An angle-dependent inverse-square term in two dimensions

(a) In polar coordinates in two dimensions, let K = −∇² − 2/r + V(θ)/r² with V = 2 − cos 2θ + (1/4) cos 4θ (ħ²/2m = 1). Decide whether K is bounded below, and if so enclose its lowest energy E₀.
(b) As in (a), with V = 2 − cos 2θ + cos 4θ.
(c) As in (a), with V = 2 − cos 2θ + 4 cos 4θ.

Bounds are rounded outwards (lower ones down, upper ones up). Gaps and percentages come from the rounded numbers as printed.

(a) Let Λ be the lowest level of the angular operator H = −d²/dθ² + V. The radial problem has Λ/r², so by Hardy's inequality K is bounded below if Λ > 0, and not if Λ < 0. The ground state of H has no node, so work among states even in θ. With c = cos θ ∈ [−1, 1], V = 2c⁴ − 4c² + 13/4.

For real W(θ), integrating ‖ψ′ + Wψ‖² by parts gives H = A†A + U, with A = d/dθ + W and U = V + W′ − W². As A†A ≥ 0, Λ ≥ inf U, and a number lies under U if the difference can be written with no negative term. With W = (bc³ + ac) sin θ, U = b²c⁸ + (2ab − b²)c⁶ + (a² − 2ab + 4b + 2)c⁴ + (−a² + 2a − 3b − 4)c² + 13/4 − a, and inf U is largest near a = 1.23 and b = −0.634. For W = (6c/5 − 3c³/5) sin θ,
  W′ = −12c⁴/5 + 21c²/5 − 6/5 and W² = −9c⁸/25 + 9c⁶/5 − 72c⁴/25 + 36c²/25
  U = 9c⁸/25 − 9c⁶/5 + 62c⁴/25 − 31c²/25 + 41/20
  U − 46/25 = (c² − 5/12)²[(1 − c²)(57/50 − 9c²/25) + 11/400] + (421/57600 − c²/150) ≥ 0
so Λ ≥ 46/25 = 1.84.

Take ψ = 1 + 2c²/3, so that ψ′ = −(4c/3) sin θ. Averaging over the normalized measure, ⟨cⁿ⁺²⟩/⟨cⁿ⟩ = (n + 1)/(n + 2) and odd moments vanish, so ⟨c²⟩ = 1/2, ⟨c⁴⟩ = 3/8, ⟨c⁶⟩ = 5/16 and ⟨c⁸⟩ = 35/128. Then
  norm = ⟨4c⁴/9 + 4c²/3 + 1⟩ = 1/6 + 2/3 + 1 = 11/6
  kinetic = ⟨−16c⁴/9 + 16c²/9⟩ = −2/3 + 8/9 = 2/9
  potential = ⟨8c⁸/9 + 8c⁶/9 − 17c⁴/9 + c²/3 + 13/4⟩ = 35/144 + 5/18 − 17/24 + 1/6 + 13/4 = 155/48
and Λ ≤ (2/9 + 155/48)/(11/6) = 497/264 < 1.88258.

So K is bounded below. Its Friedrichs extension has E₀ = −4/(1 + 2√Λ)², which increases with Λ: E₀ ≥ −4/(1 + 2√(46/25))² = −4/(1 + 2√46/5)² > −0.29016 and E₀ ≤ −4/(1 + 2√(497/264))² < −0.28533.

So −0.29016 ≤ E₀ ≤ −0.28533, a gap of 1.7% of the binding energy. Numerically (uncertified) E₀ ≈ −0.285443. On the same scale the lower bound misses it by 1.7%, and the upper by 0.040%.

(b) With c = cos θ ∈ [−1, 1], V = 8c⁴ − 10c² + 4.

With W = (bc³ + ac) sin θ, U = b²c⁸ + (2ab − b²)c⁶ + (a² − 2ab + 4b + 8)c⁴ + (−a² + 2a − 3b − 10)c² + 4 − a, and inf U is largest near a = 1.70 and b = −1.90. For W = (17c/10 − 19c³/10) sin θ,
  W′ = −38c⁴/5 + 91c²/10 − 17/10 and W² = −361c⁸/100 + 1007c⁶/100 − 187c⁴/20 + 289c²/100
  U = 361c⁸/100 − 1007c⁶/100 + 39c⁴/4 − 379c²/100 + 23/10
  U − 89/50 = (361/100)(c⁴ − 53c²/38 + 3/8)² + (1/50)(c² − 11/32)² + 511/51200 ≥ 0
so Λ ≥ 89/50 = 1.78.

Take ψ = 1 + c² − c⁴/2, so that ψ′ = (2c³ − 2c) sin θ. Averaging over the normalized measure, ⟨cⁿ⁺²⟩/⟨cⁿ⟩ = (n + 1)/(n + 2) and odd moments vanish, so ⟨c²⟩ = 1/2, ⟨c⁴⟩ = 3/8, ⟨c⁶⟩ = 5/16, ⟨c⁸⟩ = 35/128, ⟨c¹⁰⟩ = 63/256 and ⟨c¹²⟩ = 231/1024. Then
  norm = ⟨c⁸/4 − c⁶ + 2c² + 1⟩ = 35/512 − 5/16 + 1 + 1 = 899/512
  kinetic = ⟨−4c⁸ + 12c⁶ − 12c⁴ + 4c²⟩ = −35/32 + 15/4 − 9/2 + 2 = 5/32
  potential = ⟨2c¹² − 21c¹⁰/2 + 11c⁸ + 12c⁶ − 12c⁴ − 2c² + 4⟩ = 231/512 − 1323/512 + 385/128 + 15/4 − 9/2 − 1 + 4 = 25/8
and Λ ≤ (5/32 + 25/8)/(899/512) = 1680/899 < 1.86875.

So K is bounded below. Its Friedrichs extension has E₀ = −4/(1 + 2√Λ)², which increases with Λ: E₀ ≥ −4/(1 + 2√(89/50))² = −4/(1 + √178/5)² > −0.29726 and E₀ ≤ −4/(1 + 2√(1680/899))² < −0.28688.

So −0.29726 ≤ E₀ ≤ −0.28688, a gap of 3.6% of the binding energy. Numerically (uncertified) E₀ ≈ −0.287068. On the same scale the lower bound misses it by 3.6%, and the upper by 0.065%.

(c) With c = cos θ ∈ [−1, 1], V = 32c⁴ − 34c² + 7.

With W = (bc³ + ac) sin θ, U = b²c⁸ + (2ab − b²)c⁶ + (a² − 2ab + 4b + 32)c⁴ + (−a² + 2a − 3b − 34)c² + 7 − a, and inf U is largest near a = 3.89 and b = −6.86. For W = (4c − 7c³) sin θ,
  W′ = −28c⁴ + 29c² − 4 and W² = −49c⁸ + 105c⁶ − 72c⁴ + 16c²
  U = 49c⁸ − 105c⁶ + 76c⁴ − 21c² + 3
  U − 26/25 = 49c⁸ − 105c⁶ + 76c⁴ − 21c² + 49/25 = 49(c⁴ − 15c²/14 + 1/5)² + 3c⁴/20 ≥ 0
so Λ ≥ 26/25 = 1.04.

Take ψ = 1 + 7c²/2 − 3c⁴, so that ψ′ = (12c³ − 7c) sin θ. Averaging over the normalized measure, ⟨cⁿ⁺²⟩/⟨cⁿ⟩ = (n + 1)/(n + 2) and odd moments vanish, so ⟨c²⟩ = 1/2, ⟨c⁴⟩ = 3/8, ⟨c⁶⟩ = 5/16, ⟨c⁸⟩ = 35/128, ⟨c¹⁰⟩ = 63/256 and ⟨c¹²⟩ = 231/1024. Then
  norm = ⟨9c⁸ − 21c⁶ + 25c⁴/4 + 7c² + 1⟩ = 315/128 − 105/16 + 75/32 + 7/2 + 1 = 351/128
  kinetic = ⟨−144c⁸ + 312c⁶ − 217c⁴ + 49c²⟩ = −315/8 + 195/2 − 651/8 + 49/2 = 5/4
  potential = ⟨288c¹² − 978c¹⁰ + 977c⁸ − 271c⁶/2 − 649c⁴/4 + 15c² + 7⟩ = 2079/32 − 30807/128 + 34195/128 − 1355/32 − 1947/32 + 15/2 + 7 = 11/4
and Λ ≤ (5/4 + 11/4)/(351/128) = 512/351 < 1.4587.

So K is bounded below. Its Friedrichs extension has E₀ = −4/(1 + 2√Λ)², which increases with Λ: E₀ ≥ −4/(1 + 2√(26/25))² = −4/(1 + 2√26/5)² > −0.4330 and E₀ ≤ −4/(1 + 2√(512/351))² < −0.3428.

So −0.4330 ≤ E₀ ≤ −0.3428, a gap of 26% of the binding energy. Numerically (uncertified) E₀ ≈ −0.34374. On the same scale the lower bound misses it by 26%, and the upper by 0.27%.